Anticommuting sets for eight Majorana fermions with five couplings

The γᵢ are Hermitian, with γᵢγⱼ + γⱼγᵢ = 2δᵢⱼ, and act on 16 states, of both fermion parities. A string is a Hermitian product such as iγ₁γ₂, and squares to 1. Enclose the lowest eigenvalue E₀ of
  (a) H = 2iγ₁γ₇ + 2γ₁γ₂γ₃γ₆ + γ₁γ₂γ₅γ₈ − 3γ₂γ₄γ₅γ₈ + γ₃γ₄γ₆γ₈
  (b) H = iγ₁γ₇ + γ₁γ₂γ₃γ₆ + γ₁γ₂γ₅γ₈ − γ₂γ₄γ₅γ₈ + γ₃γ₄γ₆γ₈
  (c) H = iγ₁γ₇ − 2γ₁γ₂γ₃γ₆ + 2γ₁γ₂γ₅γ₈ + γ₂γ₄γ₅γ₈ − 2γ₃γ₄γ₆γ₈

Bounds are rounded outwards (lower ones down, upper ones up). Percentages come from the rounded numbers as printed.

(a) Giving each term its own lowest eigenvalue, E₀ ≥ −9. These terms anticommute:
  iγ₁γ₇ with γ₁γ₂γ₃γ₆, γ₁γ₂γ₅γ₈
  γ₁γ₂γ₃γ₆ with γ₂γ₄γ₅γ₈
  γ₁γ₂γ₅γ₈ with γ₂γ₄γ₅γ₈, γ₃γ₄γ₆γ₈
A sum Σ aP of mutually anticommuting strings squares to Σ a², so it is at least −√(Σ a²). Splitting the terms into such groups,
  2γ₁γ₂γ₃γ₆ − 3γ₂γ₄γ₅γ₈ ≥ −√(4 + 9) = −√13
  2iγ₁γ₇ + γ₁γ₂γ₅γ₈ ≥ −√(4 + 1) = −√5
  γ₃γ₄γ₆γ₈ ≥ −1
and E₀ ≥ −1 − √5 − √13 ≥ −6.8417.

Putting a = ⟨P⟩ gives Σ⟨P⟩² ≤ 1 on any such set. These inequalities can be added with weights, even where the sets overlap. The weighted sets
  2 × {iγ₁γ₇, γ₁γ₂γ₃γ₆}
  2 × {γ₁γ₂γ₃γ₆, γ₂γ₄γ₅γ₈}
  1 × {γ₁γ₂γ₅γ₈, γ₂γ₄γ₅γ₈}
  1 × {γ₁γ₂γ₅γ₈, γ₃γ₄γ₆γ₈}
add up to 2⟨iγ₁γ₇⟩² + 4⟨γ₁γ₂γ₃γ₆⟩² + 2⟨γ₁γ₂γ₅γ₈⟩² + 3⟨γ₂γ₄γ₅γ₈⟩² + ⟨γ₃γ₄γ₆γ₈⟩² ≤ 6. By Cauchy–Schwarz, with each squared coupling divided by its coefficient in that sum,
  ⟨H⟩² ≤ 6·(4/2 + 4/4 + 1/2 + 9/3 + 1) = 45,
so E₀ ≥ −3√5 ≥ −6.7083.

For an upper bound, start from the uniform mixture with iγ₁γ₇ = γ₃γ₄γ₆γ₈ = −1, γ₂γ₄γ₅γ₈ = 1. With c = cos θ and s = sin θ, U = exp(iθG/2) has U†PU = cP + i·sPG if P anticommutes with G. Apply U in turn for
  G = γ₂γ₃γ₆γ₇, c₁ = 12/13, s₁ = −5/13
  G = iγ₁γ₂γ₃γ₄γ₅γ₆, c₂ = 40/41, s₂ = 9/41
Only products of the fixed strings have nonzero means in the starting state, so ⟨iγ₁γ₇⟩ = −c₁c₂ = −480/533, ⟨γ₁γ₂γ₃γ₆⟩ = s₁ = −5/13, ⟨γ₁γ₂γ₅γ₈⟩ = −s₂ = −9/41, ⟨γ₂γ₄γ₅γ₈⟩ = c₁c₂ = 480/533, ⟨γ₃γ₄γ₆γ₈⟩ = −c₂ = −40/41. This gives ⟨H⟩ = 2·(−480/533) + 2·(−5/13) − 9/41 − 3·(480/533) − 40/41 = −3447/533 ≤ −6.4671.

Hence −6.7083 ≤ E₀ ≤ −6.4671, a gap of 3.7% of the trial energy's depth below the spectrum's mean (at 0). Numerically (uncertified) E₀ ≈ −6.5184, so the lower bound has 79% of the slack.

(b) Term by term, E₀ ≥ −5. Grouping the terms,
  γ₁γ₂γ₃γ₆ + iγ₁γ₇ ≥ −√(1 + 1) = −√2
  γ₁γ₂γ₅γ₈ − γ₂γ₄γ₅γ₈ ≥ −√(1 + 1) = −√2
  γ₃γ₄γ₆γ₈ ≥ −1
and E₀ ≥ −1 − 2√2 ≥ −3.8285.

The weighted sets
  2 × {iγ₁γ₇, γ₁γ₂γ₃γ₆}
  1 × {γ₁γ₂γ₃γ₆, γ₂γ₄γ₅γ₈}
  1 × {γ₁γ₂γ₅γ₈, γ₂γ₄γ₅γ₈}
  2 × {γ₁γ₂γ₅γ₈, γ₃γ₄γ₆γ₈}
add up to 2⟨iγ₁γ₇⟩² + 3⟨γ₁γ₂γ₃γ₆⟩² + 3⟨γ₁γ₂γ₅γ₈⟩² + 2⟨γ₂γ₄γ₅γ₈⟩² + 2⟨γ₃γ₄γ₆γ₈⟩² ≤ 6. By Cauchy–Schwarz,
  ⟨H⟩² ≤ 6·(1/2 + 1/3 + 1/3 + 1/2 + 1/2) = 13,
so E₀ ≥ −√13 ≥ −3.6056.

For an upper bound, start from the uniform mixture with iγ₁γ₇ = γ₃γ₄γ₆γ₈ = −1, γ₂γ₄γ₅γ₈ = 1. Apply U in turn for
  G = γ₂γ₃γ₆γ₇, c₁ = 15/17, s₁ = −8/17
  G = iγ₁γ₂γ₃γ₄γ₅γ₆, c₂ = 12/13, s₂ = 5/13
Then ⟨iγ₁γ₇⟩ = −c₁c₂ = −180/221, ⟨γ₁γ₂γ₃γ₆⟩ = s₁ = −8/17, ⟨γ₁γ₂γ₅γ₈⟩ = −s₂ = −5/13, ⟨γ₂γ₄γ₅γ₈⟩ = c₁c₂ = 180/221, ⟨γ₃γ₄γ₆γ₈⟩ = −c₂ = −12/13. This gives ⟨H⟩ = −180/221 − 8/17 − 5/13 − 180/221 − 12/13 = −753/221 ≤ −3.4072.

Hence −3.6056 ≤ E₀ ≤ −3.4072, a gap of 5.8% of the trial energy's depth below the spectrum's mean (at 0). Numerically E₀ ≈ −3.4495, so the lower bound has 79% of the slack.

(c) Term by term, E₀ ≥ −8. Grouping the terms,
  −2γ₁γ₂γ₃γ₆ + iγ₁γ₇ ≥ −√(4 + 1) = −√5
  2γ₁γ₂γ₅γ₈ − 2γ₃γ₄γ₆γ₈ ≥ −√(4 + 4) = −2√2
  γ₂γ₄γ₅γ₈ ≥ −1
and E₀ ≥ −1 − 2√2 − √5 ≥ −6.0645.

The weighted sets
  1 × {iγ₁γ₇, γ₁γ₂γ₃γ₆}
  1 × {γ₁γ₂γ₃γ₆, γ₂γ₄γ₅γ₈}
  2 × {γ₁γ₂γ₅γ₈, γ₃γ₄γ₆γ₈}
add up to ⟨iγ₁γ₇⟩² + 2⟨γ₁γ₂γ₃γ₆⟩² + 2⟨γ₁γ₂γ₅γ₈⟩² + ⟨γ₂γ₄γ₅γ₈⟩² + 2⟨γ₃γ₄γ₆γ₈⟩² ≤ 4. By Cauchy–Schwarz,
  ⟨H⟩² ≤ 4·(1 + 4/2 + 4/2 + 1 + 4/2) = 32,
so E₀ ≥ −4√2 ≥ −5.6569.

For an upper bound, start from the uniform mixture with iγ₁γ₇ = γ₂γ₄γ₅γ₈ = −1, γ₃γ₄γ₆γ₈ = 1. Apply U in turn for
  G = γ₂γ₃γ₆γ₇, c₁ = 21/29, s₁ = 20/29
  G = iγ₁γ₂γ₃γ₄γ₅γ₆, c₂ = 15/17, s₂ = −8/17
Then ⟨iγ₁γ₇⟩ = ⟨γ₂γ₄γ₅γ₈⟩ = −c₁c₂ = −315/493, ⟨γ₁γ₂γ₃γ₆⟩ = s₁ = 20/29, ⟨γ₁γ₂γ₅γ₈⟩ = s₂ = −8/17, ⟨γ₃γ₄γ₆γ₈⟩ = c₂ = 15/17. This gives ⟨H⟩ = −315/493 − 2·(20/29) + 2·(−8/17) − 315/493 − 2·(15/17) = −2644/493 ≤ −5.3630.

Hence −5.6569 ≤ E₀ ≤ −5.3630, a gap of 5.5% of the trial energy's depth below the spectrum's mean (at 0). Numerically E₀ ≈ −5.4641, so the lower bound has 66% of the slack.